A Delsarte–Yudin test of an eigenspace embedding of the point graph of a generalized quadrangle of order (4, 16) as a ground state of 1/r⁴ on S⁵¹

N = 325 classical particles lie on the unit sphere in ℝ⁵², and r is the chord between two. The energy E sums 1/r⁴ over all 52650 pairs, and E₀ is its minimum. The candidate is the vertices of the point graph of a generalized quadrangle of order (4, 16), which is distance-regular with intersection array {68, 64; 1, 17}, projected on the eigenspace −17 of its adjacency matrix and normalized.

Bounds are rounded outwards (lower ones down, upper ones up).

A vertex has 68, 256 others at graph distances 1, 2. The eigenvalue equation for the inner products t_i at distance i reads 68t₁ = −17, 1 + 3t₁ + 64t₂ = −17t₁, so they are −1/4, 1/16. Their squares sum to 25/4 over all vertices, which confirms the dimension 325/(25/4) = 52.

With t = x·y = 1 − r²/2, a pair has f(t) = 1/(2 − 2t)². The zonal polynomials of S⁵¹ are P₁ = t, P₂ = (52t² − 1)/51, P₃ = (18t³ − t)/17, P₄ = (1008t⁴ − 108t² + 1)/901, … Decimals are calculated from unrounded values, and then rounded.
t | partners n | f | P₂ | P₃ | P₄
−1/4 | 68 | 4/25 | 3/68 | −1/544 | −29/14416
1/16 | 256 | 64/225 | −1/64 | −7/2048 | 143/217088
So E/N = ½ Σ n f = 9416/225. The candidate's structure factors S_k = 1 + Σ n P_k are S₁ = 0, S₂ = 0, S₃ = 0, S₄ = 875/848, so it's a 3-design. Any configuration's S_k are sums of squares, and for h = Σ c_k P_k,
2E/N = 325c₀ − h(1) + Σ n (f − h) + Σ_(k≥1) c_k S_k.
A bound needs h ≤ f and c₁, c₂, … ≥ 0.

Equality needs h to touch f at each of the candidate's values of t, tangentially. That takes degree 3, which the design's strength covers. The divided differences of f at −1/4, −1/4, 1/16, 1/16 are
order 0: 4/25, 4/25, 64/225, 64/225
order 1: 32/125, 448/1125, 2048/3375
order 2: 512/1125, 11264/16875
order 3: 57344/84375
Newton's products expand as
t + 1/4 = 1/4 + P₁
(t + 1/4)² = 17/208 + (1/2) P₁ + (51/52) P₂
(t + 1/4)²(t − 1/16) = 15/3328 + (25/288) P₁ + (357/832) P₂ + (17/18) P₃
So h = 19324/73125 + (3296/6075) P₁ + (269824/365625) P₂ + (487424/759375) P₃. The slack f − h = (1024/84375)(t + 1/4)²(t − 1/16)²(71 − 56t)/(1 − t)² is nonnegative on [−1, 1).

Hence E₀/N ≥ (325c₀ − h(1))/2 = (325 × 19324/73125 − 164/75)/2. Both slack sums vanish exactly on the candidate, so it is a ground state, and 41.84888 ≤ E₀/N ≤ 41.84889. Newton's products have no negative coefficient on P₁, P₂, …, so the proof works for every f with nonnegative derivatives: the candidate is universally optimal in Cohn and Kumar's sense.

Lower degrees give 40.2 (degree 1, contacts at −0.003) and 41.08 (degree 2, contacts at −1, 0.013).